Two-electron density-matrix bounds for nitrosomethane (CH₃NO) with N–O at 1.8 Å, (6e, 6o)

The model geometry is Cs, with these bond lengths in Å: C–N 1.44; N–O 1.21; C–H1, C–H2 1.09; C–H3 1.09. Angles: O–N–C 117°, H3–C–N 114°, H1–C–N 107°. Dihedrals: H1–C–N–O −123°, H3–C–N–O 0°. From there N–O is set to 1.8 Å, the pieces moving rigidly. H is the Coulomb Hamiltonian of 6 electrons in the 6 natural orbitals of a ¹A′ CASSCF/cc-pVDZ solution, with 9 inner orbitals (7 a′, 2 a″) kept full. This finite model is defined by its integrals in double precision, and its lower bounds say nothing about the continuum.

Orbitals (Cs labels; main atomic weights):
1 (a′): σ(C–N); N 2s 36%, C 2p 34%
2 (a′): on N; N 2p 49%, N 2s 46%
3 (a′): σ(N–O); N 2p 62%, O 2p 31%
4 (a′): σ*(N–O); O 2p 63%, N 2p 26%
5 (a″): N 2p
6 (a′): σ*(C–N); C 2p 40%, N 2p 28%

The determinant Φ with occupations |222000⟩ lies at −168.6313 hartree. E is H's lowest singlet eigenvalue, in millihartree (mEh) from there, and −E will be called the correlation energy. How closely does each positivity condition bound E, and what does it forbid?

Energy bounds are rounded outwards (lower ones down, upper ones up). The gaps and percentages that follow come from the printed numbers, and are rounded down where marked ≥.

⟨H⟩ is linear in the one- and two-electron density matrices (the moments), so its minimum under conditions that every state obeys is a lower bound, here certified in interval arithmetic. The minimizing moments are called the optimum. With annihilators a, occupations n = a†a and their total N, ⟨B†B⟩ ≥ 0 for any linear combination B of monomials aa (D), a†a† (Q) or a†a (G). For aaa (T1) or a†aa (T2), the three-electron terms cancel in ⟨B†B + BB†⟩ ≥ 0. The moments are spin-invariant, and obey the sum rules ⟨X(N − 6)⟩ = ⟨XS_z⟩ = 0 for X = 1 or a†a. So the 6 electrons form 6 singlet and 9 triplet pairs, as do the 6 holes. The 237 distinct moments fill blocks of these sizes.
operators | A′ | A″
D, Q, spin 0 | 16 | 5
D, Q, spin 1 | 10 | 5
G, spin 0 | 26 | 10
G, spin 1 | 26 | 10
T1, spin 1/2 | 45 | 25
T1, spin 3/2 | 10 | 10
T2, spin 1/2 | 140 | 76
T2, spin 3/2 | 55 | 35

H couples Φ by V = 204 mEh to a function with occupations |220200⟩ that lies Δ = 848 above it, so those two alone reach about Δ/2 − √(V² + Δ²/4) = −47. Full CI (100 ¹A′ functions) gives a state Ψ with the leading weights |222000⟩ 0.920, |220200⟩ 0.043, |202020⟩ 0.017, |022002⟩ 0.0048, |121101⟩ 0.0031, |112002⟩ 0.0023 and occupations 1.981, 1.954, 1.902, 0.096, 0.045, 0.022. Ψ proves E ≤ −93.9244 and is numerically exact, so a lower bound's gap to that is its own slack. Among cheaper upper bounds, CISD (34 functions) gives −89.7, CISDT (66 functions) gives −89.9 and CISDTQ (93 functions) gives −93.879.

In the ladder, Pauli caps each spin orbital at one electron. An eigenvalue is the least value of a condition's mean square over B with coefficients of norm 1, and the last column has those below −10⁻⁵ of the next two conditions, at each optimum.
conditions | E ≥ | gap | gap over −E | seconds | eigenvalues
D | −2064 | 1970.0756 | 2098% | 0.04 | Q −1.9, G −5.6
D+Pauli | −1297 | 1203.0756 | 1281% | 0.03 | Q −1.0, G −2.9
DQ | −248.0 | 154.0756 | 164% | 0.04 | G −0.50, T1 −0.17
DG | −112.68 | 18.7556 | 20% | 0.05 | Q −0.055, T1 −0.051
DQG | −100.96 | 7.0356 | 7.5% | 0.06 | T1 −0.0067, T2 −0.011
DQG+T1 | −96.01 | 2.0856 | 2.2% | 0.1 | T2 −0.0028
DQG+T2 | −94.0426 | 0.1182 | 0.13% | 0.7 | –
DQG+T1+T2 | −94.0426 | 0.1182 | 0.13% | 0.7 | –

D alone lets orbital 1 [σ(C–N)] hold 2.88 electrons, and Pauli closes 39% of the D gap.

The D+Pauli optimum violates Q, for example on orbital 1 [σ(C–N)]. For B = a†₁↑a†₁↓, B†B = (1−n₁↑)(1−n₁↓) = 1 − n₁↑ − n₁↓ + n₁↑n₁↓ has the mean 0.006 in Ψ, but −0.860 in that optimum. In all, Q closes 87% of the D+Pauli gap. Imposing this inequality alone gives E ≥ −1096, or 19% of the gain from Q.

The DQ optimum violates G, for example on orbital 5 [N 2p]. For B = a†₅↑a₅↓, B†B = (1−n₅↑)n₅↓ = n₅↓ − n₅↑n₅↓ has the rounded mean 0.000 in Ψ, but −0.056 in that optimum. In all, G closes 95% of the DQ gap. Imposing this inequality alone gives E ≥ −235.9, or 8.2% of the gain from G.

The DG optimum violates Q, for example on orbitals 2 [on N] and 5 [N 2p]. Take B₁ = a†₅↑a†₅↓ and B₂ = a†₂↑a†₂↓.
rounded mean of | Ψ | DG
B₁†B₁ = (1−n₅↑)(1−n₅↓) = 1 − n₅↑ − n₅↓ + n₅↑n₅↓ | 0.978 | 0.958
B₂†B₂ = (1−n₂↑)(1−n₂↓) = 1 − n₂↑ − n₂↓ + n₂↑n₂↓ | 0.019 | 0.016
B₁†B₂ = a₅↓a₅↑a†₂↑a†₂↓ = a†₂↑a†₂↓a₅↓a₅↑ | −0.131 | −0.157
In the last column the cross term's size exceeds the Cauchy–Schwarz limit √(0.958×0.016) = 0.124. For B = B₁ + 5B₂, ⟨B†B⟩ = 0.958 + 25×0.016 − 10×0.157 = −0.212, against 0.143 in Ψ. In all, Q closes 62% of the DG gap. Imposing this 2×2 block alone gives E ≥ −112.22, or 3.9% of the gain from Q. All of Q on these 2 orbitals gives E ≥ −112.22, or 3.9% of that gain.

The DQG optimum violates T1, for example on orbitals 2 [on N], 3 [σ(N–O)] and 5 [N 2p]. Take B₁ = a₅↑a₂↓a₂↑ and B₂ = a₅↑a₃↑a₂↓ (braces are anticommutators).
rounded mean of | Ψ | DQG
{B₁†, B₁} = n₂↑n₂↓n₅↑ + (1−n₂↑)(1−n₂↓)(1−n₅↑) = 1 − n₂↑ − n₂↓ − n₅↑ + n₂↑n₂↓ + n₂↑n₅↑ + n₂↓n₅↑ | 0.0025 | 0.0040
{B₂†, B₂} = n₂↓n₃↑n₅↑ + (1−n₂↓)(1−n₃↑)(1−n₅↑) | 0.0031 | 0.0024
{B₁†, B₂} = −[n₂↓n₅↑ − (1−n₂↓)(1−n₅↑)]a†₂↑a₃↑ = (1 − n₂↓ − n₅↑)a†₂↑a₃↑ | 0.0014 | 0.0048
In the last column the cross term's size exceeds the Cauchy–Schwarz limit √(0.0040×0.0024) = 0.0031. For B = B₁ − B₂, ⟨B†B + BB†⟩ = 0.0040 + 0.0024 − 2×0.0048 = −0.0032, against 0.0028 in Ψ. In all, T1 closes 70% of the DQG gap. Imposing this 2×2 block alone gives E ≥ −100.90, or 1.2% of the gain from T1. All of T1 on these 3 orbitals gives E ≥ −100.83, or 2.6% of that gain.

The DQG optimum violates T2, for example on orbitals 2 [on N], 3 [σ(N–O)] and 4 [σ*(N–O)]. Take B₁ = a†₂↓a₄↑a₂↑ and B₂ = a†₂↓a₄↑a₃↑.
rounded mean of | Ψ | DQG
{B₁†, B₁} = n₂↑(1−n₂↓)n₄↑ + (1−n₂↑)n₂↓(1−n₄↑) = n₂↓ − n₂↑n₂↓ + n₂↑n₄↑ − n₂↓n₄↑ | 0.0041 | 0.0034
{B₂†, B₂} = (1−n₂↓)n₃↑n₄↑ + n₂↓(1−n₃↑)(1−n₄↑) | 0.0013 | 0.0030
{B₁†, B₂} = [(1−n₂↓)n₄↑ − n₂↓(1−n₄↑)]a†₂↑a₃↑ = −(n₂↓ − n₄↑)a†₂↑a₃↑ | 0.0013 | 0.0051
In the last column the cross term's size exceeds the Cauchy–Schwarz limit √(0.0034×0.0030) = 0.0032. For B = B₁ − B₂, ⟨B†B + BB†⟩ = 0.0034 + 0.0030 − 2×0.0051 = −0.0038, against 0.0028 in Ψ. In all, T2 closes 98% of the DQG gap. Imposing this 2×2 block alone gives E ≥ −100.89, or 1.0% of the gain from T2. All of T2 on these 3 orbitals gives E ≥ −100.62, or 4.9% of that gain.

The DQG+T1 optimum violates T2, for example on orbitals 1 [σ(C–N)], 3 [σ(N–O)] and 5 [N 2p]. Take B₁ = a†₅↓a₅↑a₁↑ and B₂ = a†₅↓a₅↑a₃↑.
rounded mean of | Ψ | DQG+T1
{B₁†, B₁} = n₁↑n₅↑(1−n₅↓) + (1−n₁↑)(1−n₅↑)n₅↓ = n₅↓ + n₁↑n₅↑ − n₁↑n₅↓ − n₅↑n₅↓ | 0.00000 | 0.00036
{B₂†, B₂} = n₃↑n₅↑(1−n₅↓) + (1−n₃↑)(1−n₅↑)n₅↓ | 0.00000 | 0.00009
{B₁†, B₂} = [n₅↑(1−n₅↓) − (1−n₅↑)n₅↓]a†₁↑a₃↑ = (n₅↑ − n₅↓)a†₁↑a₃↑ | 0.00000 | −0.00042
In the last column the cross term's size exceeds the Cauchy–Schwarz limit √(0.00036×0.00009) = 0.00018. For B = B₁ + B₂, ⟨B†B + BB†⟩ = 0.00036 + 0.00009 − 2×0.00042 = −0.00039, against 0.00000 in Ψ. In all, T2 closes 94% of the DQG+T1 gap. Imposing this 2×2 block alone gains next to nothing. All of T2 on these 3 orbitals gives E ≥ −95.99, or 1.0% of the gain from T2.

The optima's moments, here and above, are uncertified. In this selection, n with no arrow counts both spins.
rounded mean of | Ψ | DQG+T1+T2 | DQG+T1 | DQG | DQ
n₁ | 1.981 | 1.980 | 1.979 | 1.977 | 1.888
n₂ | 1.954 | 1.954 | 1.950 | 1.946 | 1.888
n₃ | 1.902 | 1.902 | 1.899 | 1.895 | 1.888
n₄ | 0.096 | 0.096 | 0.098 | 0.099 | 0.113
n₅ | 0.045 | 0.045 | 0.050 | 0.057 | 0.112
n₆ | 0.022 | 0.023 | 0.024 | 0.026 | 0.112
a†₄↑a†₄↓a₃↓a₃↑ | −0.205 | −0.205 | −0.205 | −0.207 | −0.271
a†₅↑a†₅↓a₂↓a₂↑ | −0.131 | −0.131 | −0.132 | −0.137 | −0.218
a†₆↑a†₆↓a₁↓a₁↑ | −0.072 | −0.073 | −0.075 | −0.084 | −0.184

So −94.0426 ≤ E ≤ −93.9244. CISD provably holds at least 89.7/100.96 ≥ 88.8% of the correlation energy by DQG, and 89.7/94.0426 ≥ 95.3% by DQG+T1+T2.